Sums of squares for the gap of a 5-state chain with a matrix-product ground state

On an infinite chain with the states |0⟩, |1⟩, |2⟩, |3⟩, |4⟩, Ω has amplitudes ⋯A(s₁)A(s₂)⋯, where
A(0) = [[1,0,0], [0,2,0], [0,0,−1]]
A(1) = [[0,0,1], [2,0,0], [0,−2,0]]
A(2) = [[2,0,0], [0,−1,0], [0,0,−2]]
A(3) = [[1,0,0], [0,1,0], [0,0,1]]
A(4) = [[0,1,0], [0,0,2], [1,0,0]]
In H = Σhᵢ, each h = 3P₁ + P₂ + 2P₃ acts on 2 adjacent sites. The P's project on the spans of these vectors:
P₁: |02⟩ − |20⟩; |03⟩ − |30⟩; |23⟩ − |32⟩; |00⟩ − |03⟩ + |14⟩ − |32⟩ − |33⟩ + |41⟩; |02⟩ + |03⟩ + |20⟩ − |22⟩ − |23⟩ + |30⟩; 2|00⟩ + |02⟩ − |03⟩ − |22⟩ + |23⟩ − |30⟩; |02⟩ + |20⟩ − |30⟩ + |32⟩ − |33⟩ − 2|41⟩; |00⟩ − 2|14⟩ − |20⟩ + |23⟩ + |30⟩ + |32⟩ − 2|33⟩
P₂: |13⟩ − |31⟩; 2|01⟩ − |12⟩ − 2|44⟩; |01⟩ − 3|10⟩ − |12⟩ − 3|21⟩; 2|01⟩ + |10⟩ − 2|12⟩ − 2|13⟩ − 2|21⟩ − 3|31⟩ + 2|44⟩
P₃: |34⟩ − |43⟩; |11⟩ − |24⟩ + 2|40⟩; 3|04⟩ + |11⟩ + |40⟩ + 3|42⟩; |04⟩ − 2|11⟩ − |24⟩ − 2|34⟩ − 2|42⟩ − 3|43⟩
Bound the bulk gap Δ.

All bounds are rounded outwards (lower ones down, upper ones up). The percentage width comes from the printed bounds.

The entries of A(s₁)A(s₂) give the 2-site states that occur in Ω:
(1,1): |00⟩ + 2|02⟩ + |03⟩ + |14⟩ + 2|20⟩ + 4|22⟩ + 2|23⟩ + |30⟩ + 2|32⟩ + |33⟩ + 2|41⟩
(1,2): |04⟩ − 2|11⟩ + 2|24⟩ + |34⟩ + 2|40⟩ − |42⟩ + |43⟩
(1,3): |01⟩ − |10⟩ − 2|12⟩ + |13⟩ + 2|21⟩ + |31⟩ + 2|44⟩
(2,1): 4|01⟩ + 2|10⟩ + 4|12⟩ + 2|13⟩ − 2|21⟩ + 2|31⟩ + 2|44⟩
(2,2): 4|00⟩ − 2|02⟩ + 2|03⟩ + 2|14⟩ − 2|20⟩ + |22⟩ − |23⟩ + 2|30⟩ − |32⟩ + |33⟩ − 4|41⟩
(2,3): 4|04⟩ + 2|11⟩ − 2|24⟩ + 2|34⟩ − 2|40⟩ − 4|42⟩ + 2|43⟩
(3,1): −|04⟩ − 4|11⟩ − 2|24⟩ + |34⟩ + |40⟩ + 2|42⟩ + |43⟩
(3,2): 2|01⟩ − 4|10⟩ + 2|12⟩ − 2|13⟩ + 4|21⟩ − 2|31⟩ + |44⟩
(3,3): |00⟩ + 2|02⟩ − |03⟩ − 4|14⟩ + 2|20⟩ + 4|22⟩ − 2|23⟩ − |30⟩ − 2|32⟩ + |33⟩ + |41⟩
They span 9 of 25 dimensions. Products of length 2 span all 3×3 matrices and 3 sites have exactly 9 zero-energy states. So on any longer stretch those differ only by their end indices, and Ω is the infinite chain's only one.

The transfer map E(X) = ΣA(s)XA(s)ᵀ is [[6,1,1], [4,6,4], [1,4,6]] on X₁₁,X₂₂,X₃₃ and [[1,2,2], [−4,1,2], [1,−2,−4]] on X₁₂,X₂₃,X₃₁ (likewise transposed). From (x − 2)(x − 5)(x − 11)(x³ + 2x² + 3x + 14)² = 0 its top eigenvalue is λ = 11, with left eigenvector L = diag(1, 1, 1) and right R = diag(3, 8, 7). The next in modulus is 5, so the correlation length is 1.27.

One site has density matrix [[42,0,4,12,0], [0,51,0,0,0], [4,0,48,−16,0], [12,0,−16,18,0], [0,0,0,0,39]]/198. A single mode Σₓe^(ikx)(Oₓ − ⟨O⟩)Ω is orthogonal to Ω, so Δ is at most its energy f/S, where f and S are the Fourier sums over all x of ⟨O₀†HOₓ⟩ and of the connected Cₓ = ⟨O₀†Oₓ⟩. Cₓ and S come from unrounded values. The 9 best distinct bounds from the |s⟩⟨t|, with k the best multiple of π/2 or π/3 for each O:
O | ⟨O⟩ | C₀, C₁, C₂ | f | k | S | Δ ≤
|1⟩⟨0| | 0 | 7/33, −47/2178, −5/363 | 0.322 − 0.0578 cos k | π/2 | 0.240 | 1.35
|1⟩⟨2| | 0 | 8/33, 2/363, −0.00835 | 0.3644 + 0.02534 cos k | π/2 | 0.2597 | 1.41
|1⟩⟨3| | 0 | 1/11, 17/726, 19/11979 | 0.137 + 0.0353 cos k | 0 | 0.139 | 1.24
|1⟩⟨4| | 0 | 13/66, −43/1089, 97/11979 | 0.257 − 0.00744 cos k | π | 0.295 | 0.897
|2⟩⟨0| | 2/99 | 0.212, 320/9801, 0.00594 | 0.601 − 0.00792 cos k | 0 | 0.292 | 2.04
|2⟩⟨3| | −8/99 | 827/9801, 152/9801, 0.00716 | 0.220 + 0.0271 cos k | 0 | 0.142 | 1.75
|4⟩⟨0| | 0 | 7/33, −43/2178, −0.0136 | 0.4787 − 0.07404 cos k | π/2 | 0.2405 | 2.00
|4⟩⟨1| | 0 | 17/66, −43/1089, 97/11979 | 0.549 + 0.0712 cos k | π | 0.356 | 1.35
|4⟩⟨3| | 0 | 1/11, 13/726, −7/11979 | 0.205 + 0.0278 cos k | 0 | 0.123 | 1.90
Optimizing a plane wave of one tensor B that replaces the A's on 1, 2, 3 sites (36, 180, 900 parameters, 5 s) gives Δ ≤ 0.240, 0.182, 0.172 at k = 0.

Lower bounds. Let εₘ be the least nonzero level of m consecutive terms with open ends. Terms more than 1 apart commute, so their products are ≥ 0, and ‖h‖ ≤ 3. Squaring the block and adding its translates, as Knabe did, then gives Δ ≥ (mεₘ − 3)/(m − 1), which no length below makes positive. More flexibly, a semidefinite program makes Σᵢⱼhᵢhⱼ/(m − |i − j|) − γΣhᵢ/m + Y⊗1 − 1⊗Y ≥ 0 on the block, where Y acts on the excited states of m − 1 terms, within each class of strings that they connect. Over all translates Y cancels and only distant products are missing, so H² ≥ γH and Δ ≥ γ.
m | largest matrix | εₘ ≥ | unknowns in Y | γ | seconds
2 | 47 | 0.1238 | 56 | fails (≈ −1.5) | 0.07
3 | 219 | 0.1316 | 2322 | 0.00268 | 6

What mattered at m = 3. Each version of that inequality is limited by a worst block state (uncertified), whose products at distance 0, 1, … add up to about the best γ, in units of its energy. With Y = 0 it has 26, 52, 22% of its energy on successive terms, whereas Y forces equal shares.
version | % of its energy in the leading parts of h | products by distance | γ
Y = 0 | P₁: 75, P₃: 15, P₂: 10 | 2.642, −3.750, 0.269 | none
no products beyond distance 1 | P₁: 61, P₃: 26, P₂: 13 | 2.483, −3.380 | none
full | P₁: 46, P₃: 28, P₂: 26 | 2.2071, −2.4687, 0.2642 | 0.00268
The best trial state puts 45, 25, 30% of its energy in P₁, P₂, P₃.

So 0.00268 ≤ Δ ≤ 0.172, a width of 98% of the upper bound. A ring of 6 sites has gap 0.156 (uncertified).